Bounds on the spread of a π₁ hole in vinylene carbonate

Vinylene carbonate, C₃H₂O₃, is the planar ring O–C(O)–O–CH–CH, numbered 1 to 5 in that order, with O6 on C2. The ring atoms lie on a circle in the yz plane, with z pointing from its centre to C2 and numbers increasing from +z towards +y, and outside bonds are radial. Its bonds, and their symmetric copies, are O1–C2 = 1.37, O3–C4 = 1.36, C4–C5 = 1.35, C2–O6 = 1.19 and C–H = 1.09 Å. Ĥ is the Coulomb Hamiltonian of 8 π electrons (36 more are frozen) in 6 orbitals: π₁² π₂² π₃² π₄² of Hartree–Fock (RHF) in cc-pVDZ, and the 2 virtual π combinations closest to the STO-3G space. Its rounded integrals define a finite-basis problem, not the continuum one. Energies are in eV, with totals counted from E(RHF) = −339.356 Eh. The Fock levels are π₁ −19.78 (28% each on O1 and O3), π₂ −16.11 (46% each on O1 and O3), π₃ −14.49 (57% on O6), π₄ −9.86 (33% each on C4 and C5), π₅ 6.80 (46% each on C4 and C5) and π₆ 7.04 (60% on C2). Percentages are uncertified weights of orbitals on atoms and, below, of vectors in excitations i → a of the RHF determinant (only the largest are listed).

ψ is the lowest of 57 ¹A₁ states (in C₂v). An electron is suddenly removed from π₁. Bound the probability F(t) that the ion is left less than t above ψ, from k Lanczos steps on the normalized hole state. Their diagonal and off-diagonal elements a_k and b_k are fixed by its first 2k energy moments (ψ comes from an untimed, verified diagonalization). Bounds are rounded outwards. Widths are taken from the printed bounds; other table entries, intermediate steps and diagnostics use unrounded values.

The π₁ spin orbital has occupation 0.9952, and its hole spreads over 108 ²B₁ states with mean a₁ = 19.746, against Koopmans' 19.78. The variance, b₁² = 4.012², is 25% π₂ π₄ → π₅, 24% π₂² → π₆ and 13% π₃ π₄ → π₆. By Cantelli, F(12) ≤ 4.012²/(4.012² + 7.746²) ≈ 0.212 and F(36) ≥ 16.254²/(4.012² + 16.254²) ≈ 0.942.

With a₂ = 33.061 and b₂ = 9.339, the orthonormal polynomials at t = 24 are p₁ = 4.254/4.012 = 1.0603 and p₂ = (−9.061×1.0603 − 4.012)/9.339 = −1.4583. So a line at 24 can hold at most 1/(1 + 1.0603² + 1.4583²) ≈ 0.236. It does so when the Lanczos matrix is extended to 3×3 with the diagonal element 24 − 9.339×1.0603/(−1.4583) ≈ 30.8, which gives the rounded weights 0.7459 at 17.8, 0.2352 at 24 and 0.0189 at 41.7. By the Chebyshev–Markov–Stieltjes inequalities, its weight below t, without and with that line, encloses the true one: F(24) is in [0.745, 0.982]. No gap is needed.

The chain goes on with (a, b) = (35.4, 12.2), (41.9, 17.0), …, and 32 steps take 2 ms. The table bounds F(t), and its last row the most that any cell of a fine partition of the energy axis can hold:
t | k = 1 | k = 2 | k = 4 | k = 8 | k = 16 | k = 32
12 | [0, 0.212] | [0, 0.050] | [0, 0.009] | [0, 0.006] | [0.001, 0.002] | [0.001, 0.002]
16 | [0, 0.535] | [0, 0.286] | [0, 0.158] | [0, 0.087] | [0.001, 0.017] | [0.002, 0.003]
18 | [0, 0.841] | [0, 0.792] | [0, 0.782] | [0.005, 0.739] | [0.200, 0.528] | [0.380, 0.381]
20 | [0.003, 1] | [0.180, 0.967] | [0.372, 0.929] | [0.499, 0.893] | [0.623, 0.866] | [0.826, 0.827]
22 | [0.239, 1] | [0.577, 0.975] | [0.640, 0.962] | [0.712, 0.938] | [0.823, 0.889] | [0.871, 0.882]
24 | [0.529, 1] | [0.745, 0.982] | [0.765, 0.976] | [0.823, 0.955] | [0.853, 0.936] | [0.881, 0.889]
28 | [0.808, 1] | [0.861, 0.993] | [0.892, 0.986] | [0.910, 0.981] | [0.933, 0.971] | [0.946, 0.961]
36 | [0.942, 1] | [0.944, 1] | [0.961, 0.999] | [0.975, 0.993] | [0.982, 0.989] | [0.985, 0.988]
any one line | ≤ 1 | ≤ 0.95 | ≤ 0.85 | ≤ 0.77 | ≤ 0.46 | ≤ 0.45

Diagonalization (uncertified) finds the main lines 0.38 at 17.28 (35% π₁ hole), 0.45 at 19.22 (42% π₁ hole), 0.054 at 21.90 (70% π₂ π₄ → π₅) and 0.030 at 25.19 (18% π₃ π₄ → π₆). At k = 16, the moments prove that no state of the ion holds half of the π₁ hole, so the orbital picture fails for it.

For each hole, the same bounds on F at a window's two ends bound the weight in it:
hole | occupation | a₁ | b₁ | k | heaviest Ritz line | window | weight in it
π₁ | 0.995 | 19.75 | 4.01 | 32 | 0.445 at 19.22 | 17 to 21 | [0.824, 0.825]
π₂ | 0.998 | 15.97 | 4.62 | 32 | 0.931 at 14.83 | 13 to 17 | [0.932, 0.933]
π₃ | 0.982 | 15.04 | 4.25 | 32 | 0.809 at 13.43 | 11 to 15 | [0.809, 0.810]
π₄ | 0.968 | 10.40 | 3.30 | 32 | 0.955 at 9.80 | 8 to 12 | [0.955, 0.956]